Certified bond orders and spin densities of a nine-site piece of the triangular lattice in the Hubbard model

The sites, with one orbital each, lie on a triangular grid:

 1   2   3       4
       5   6   7   8
                 9

The 12 nearest-neighbour bonds are 1–2–3, 5–6–7–8–9, 2–5, 3–5, 3–6, 4–7, 4–8 and 7–9. The Hamiltonian is H = −Σ tᵢⱼhᵢⱼ + U Σ nᵢ↑nᵢ↓, where hᵢⱼ = Σσ (c†ᵢσ cⱼσ + h.c.) hops along a bond. The hopping tᵢⱼ is −0.5 on 3–5, and −1 on the other bonds, with U = 4.

Consider the lowest state of this finite lattice model with eight electrons and total spin S = Sᶻ = 1, or the equal mixture if there are several. We bound its expectation values of 12 local operators X, such as h₃₅, Sᶻ₃, n₄↑n₄↓ and S₁·S₂. A bond's order is ⟨hᵢⱼ⟩/2.

Bounds are rounded outwards (lower ones down, upper ones up, after a tiny safety margin that can shift even round values). Ratios and percentages come from the printed numbers.

The one-electron levels are −2.161, −1.569, −1.218, −0.500, −0.359, 0, 0.747, 2.256 and 2.804, so eight free electrons close a shell below a gap of 0.141. Site by site, the frontier orbitals are (0, 0, 0.71, 0, −0.71, 0, 0, 0, 0) at −0.500 and (0.60, −0.21, −0.26, −0.12, −0.26, 0.44, 0.36, −0.32, −0.12) at −0.359. A Lanczos vector of spin 1 over 10,584 determinants shows that the lowest triplet has ⟨H⟩ ≤ −6.3018, against −5.4495 for the best determinant found, a correlation energy of 0.8523. So that triplet's ⟨X⟩ lies between the least and greatest values over all moments that obey its ceiling on ⟨H⟩, make ⟨A†B⟩ a positive semidefinite matrix, and have ⟨A†Z⟩ = 0 for Z = Σnᵢ − 8 and the total Sᶻ − 1 and S⁺. They are also invariant under the four permutations of the sites that preserve H. A and B run over 1, cᵢσ, nᵢ, nᵢ↑nᵢ↓, cᵢ↑cᵢ↓ and the spins Sᵢ and the families below, together with adjoints, spin-rotated images and i ↔ j.

level | added | moments | ⟨H⟩ ≥ | room under the ceiling | room/correlation energy | seconds for all X
1 | nᵢ↓cᵢ↑ on the 9 sites | 448 | −7.5040 | 1.2022 | 141% | 4.0
2 | Sᶻᵢcⱼ↑ + S⁻ᵢcⱼ↓ on the 12 bonds | 1018 | −6.7819 | 0.4801 | 56% | 22
3 | Sᶻᵢcₖ↑ + S⁻ᵢcₖ↓ on the 9 pairs i, k two bonds apart | 1720 | −6.6558 | 0.3540 | 42% | 76
4 | stationarity conditions, ⟨[H, A†B]⟩ = 0, true of any eigenstate, for A and B of the form cᵢ↑ or nᵢ↓cᵢ↑ | 1847 | −6.6523 | 0.3505 | 41% | 110

Each end of each interval on ⟨X⟩ has its own verified certificate.

X | free electrons | level 1 | level 2 | level 3 | level 4 | symmetry-averaged trial state
h₁₂ | −1.407 | [−1.96, 0.52] | [−1.79, −0.11] | [−1.726, −0.268] | [−1.661, −0.367] | −1.127
h₂₃ | −0.872 | [−1.35, 0.16] | [−1.17, −0.22] | [−1.113, −0.282] | [−1.025, −0.370] | −0.715
h₃₅ | −0.205 | [−1.55, 1.13] | [−0.95, 0.53] | [−0.850, 0.383] | [−0.815, 0.333] | −0.144
h₃₆ | −0.900 | [−1.36, 0.11] | [−1.17, −0.23] | [−1.121, −0.321] | [−1.043, −0.390] | −0.778
h₄₇ | −0.810 | [−1.37, 0.25] | [−1.20, −0.04] | [−1.104, −0.116] | [−1.046, −0.195] | −0.647
h₃₅ − h₁₂ | 1.202 | [−1.19, 2.52] | [−0.23, 1.87] | [−0.044, 1.716] | [0.075, 1.631] | 0.983
Sᶻ₂ | 0.023 | [−0.31, 0.49] | [−0.30, 0.38] | [−0.287, 0.328] | [−0.274, 0.275] | −0.129
Sᶻ₃ | 0.284 | [−0.30, 0.49] | [−0.25, 0.45] | [−0.154, 0.434] | [−0.146, 0.411] | 0.339
n₄↑n₄↓ | 0.090 | [−0.01, 0.27] | [−0.001, 0.172] | [−0.001, 0.152] | [0.000, 0.126] | 0.022
n₇↑n₇↓ | 0.345 | [−0.01, 0.53] | [−0.01, 0.35] | [0.000, 0.307] | [0.008, 0.241] | 0.121
S₁·S₂ | −0.179 | [−0.75, 0.75] | [−0.68, 0.16] | [−0.648, 0.085] | [−0.586, 0.075] | −0.403
S₃·S₅ | 0.100 | [−0.74, 0.74] | [−0.41, 0.23] | [−0.339, 0.215] | [−0.334, 0.209] | 0.164

Level 4 proves that ⟨h₃₅⟩ > ⟨h₁₂⟩. No level proves that the interaction lowers ⟨n₄↑n₄↓⟩, that the interaction lowers ⟨S₁·S₂⟩ or that the spin density on site 2 is negative, as in the trial state. Subtracting level 4's intervals of h₃₅ and h₁₂ would give [−0.448, 1.994], 1.57 times as wide as bounding the difference itself. Stationarity narrows the intervals by 2% for S₃·S₅ up to 24% for n₇↑n₇↓.

A worse trial state raises the ceiling. At level 3 the interval for h₁₂ then grows like this:

ceiling raised by | room | interval | width/√room
0 | 0.3540 | [−1.726, −0.268] | 2.5
0.4 | 0.7540 | [−1.899, 0.157] | 2.4
1 | 1.3540 | [−1.992, 0.604] | 2.2
5 | 5.3540 | [−2.001, 1.993] | 1.7

From the first row to the third, the width goes as the room to the power 0.43.